Temple's bound with a proved gap for a 16-site piece of the square lattice in the Hubbard model

The sites, with one orbital each, lie on a square grid:

 1   2               3
 4   5   6   7   8   9
    10  11  12  13  14
        15  16

The 21 nearest-neighbour bonds are 1–2, 4–5–6–7–8–9, 10–11–12–13–14, 15–16, 1–4, 2–5, 3–9, 5–10, 6–11, 7–12, 8–13, 9–14, 11–15 and 12–16. The Hamiltonian is H = −t Σ hᵢⱼ + U Σ nᵢ↑nᵢ↓, where hᵢⱼ = Σσ (c†ᵢσ cⱼσ + h.c.) hops along a bond. Here t = 1 and U = 8, so energies are in units of t.

With four electrons and total spin 0, this finite lattice model has 5,440 multiplets, with energies E₀ ≤ E₁ ≤ …. We bound E₀ from both sides, using only products of the Hamiltonian with vectors.

Bounds are rounded outwards: lower ones (including Temple's ρ) down, and upper ones (the mean energies) up. Differences and percentages come from the printed numbers.

Temple's inequality says that a state with mean energy m and variance σ² gives E₀ ≥ m − σ²/(ρ − m), provided that m < ρ ≤ E₁. It follows from ⟨(H − E₀)(H − ρ)⟩ ≥ 0. A Ritz value for E₁ is an upper bound, so it can't serve as ρ. But the repulsion is positive, so no level Eⱼ falls as U grows, and at U = 0 all are known. The one-electron levels are ±2.9666, ±2.3387, ±1.9404, ±1.1692, ±1.0911, ±0.6378 and 0 (four times). Listing their occupations from the lowest up, the free singlets begin:

level | occupations | energy
E₀ | 22 | −10.6106
E₁ | 211 | −10.2123
E₂ | 202 | −9.8140
E₃ | 121 | −9.5844
E₄ | 2101 | −9.4411
E₅ | 21001 | −9.3630

The free E₁ gives ρ = −10.213, but at U = 8 the best trial state has m = −9.6234119, which is above it. So start from E₄ ≥ −9.442 and raise U in steps, with the start and the steps planned from the numerical low spectrum up to the final U. Eⱼ ≥ x means that at most j levels lie below x, so finding i of them in a window under x leaves at most j − i below the window, there and at all larger U. Residuals verify each value to 10⁻⁴ (0.08 s in all, without the planning).

U | known | eigenvalues found below that | conclusion
0.45 | E₄ ≥ −9.442 | −9.4464 | E₃ ≥ −9.447
1.6 | E₃ ≥ −9.447 | −9.4536 | E₂ ≥ −9.454
3.7 | E₂ ≥ −9.454 | −9.4582 | E₁ ≥ −9.459

So ρ = −9.459 is valid at U = 8, whereas such a chain from E₂ or E₃ is estimated to end near −9.83 or −9.60. The trial states are Lanczos vectors grown from the free ground singlet, which has Σ⟨nᵢ↑nᵢ↓⟩ = 0.00502 + 2×0.01043 + 0.00043 + 0.07155 + 0.02344 + 0.01772 + 0.03070 + 0.01508 + 0.01238 + 0.03150 + 0.03851 + 0.03311 + 0.00920 + 0.00186 + 0.00215 = 0.31351, and so m ≈ −10.6106 + 8×0.31351. The tridiagonal matrix begins with −8.10, 3.36, 9.72, 4.10, 3.39 on its diagonal and 4.03, 4.66, 9.75, 5.16 beside it. Lehmann's bound is Temple's for the vector of the same Krylov space that makes it highest. Widths are shares of the 1.52 that m gains in all.

Lanczos steps | m ≥ E₀ | σ² | ρ − m | Temple | width | Lehmann | width
0 | −8.102 | 16.2 | −1.357 | no bound | – | no bound | –
1 | −9.377 | 1.98 | −0.082 | no bound | – | no bound | –
2 | −9.4886 | 0.589 | 0.0296 | −29.4 | 1310% | −26.7 | 1132%
3 | −9.5585 | 0.2184 | 0.0995 | −11.76 | 145% | −11.15 | 105%
4 | −9.5806 | 0.1276 | 0.1216 | −10.63 | 69% | −10.17 | 39%
6 | −9.607 | 0.0441 | 0.148 | −9.91 | 20% | −9.75 | 9.4%
8 | −9.6170 | 0.02104 | 0.1580 | −9.76 | 9.4% | −9.666 | 3.2%
10 | −9.621 | 0.00796 | 0.162 | −9.671 | 3.3% | −9.640 | 1.3%
12 | −9.6228 | 0.00242 | 0.1638 | −9.638 | 1.0% | −9.6291 | 0.41%
15 | −9.6233 | 0.000365 | 0.1643 | −9.6256 | 0.15% | −9.6244 | 0.072%
20 | −9.623402 | 0.000029 | 0.164402 | −9.62358 | 0.012% | −9.623469 | 0.0044%
25 | −9.6234119 | 0.0000046 | 0.1644119 | −9.623440 | 0.0018% | −9.623420 | 0.00053%

Taking E₀ ≈ −9.6234119, after eight steps the upper bound is off by 0.0064 and Temple's by 0.14. The inequality allows the admixed states to sit at ρ, 0.164 above E₀, while their typical excitation energy σ²/(m − E₀) is 0.02104/0.0064 ≈ 3.3. The numerical E₁ ≈ −9.149 in place of ρ would narrow Temple's last bracket by a factor of 2.89. Temple's last bound is −9.623440, and Lehmann's best gives −9.623420 ≤ E₀ ≤ −9.6234119. This singlet is nondegenerate, with the next at least 0.1644119 higher.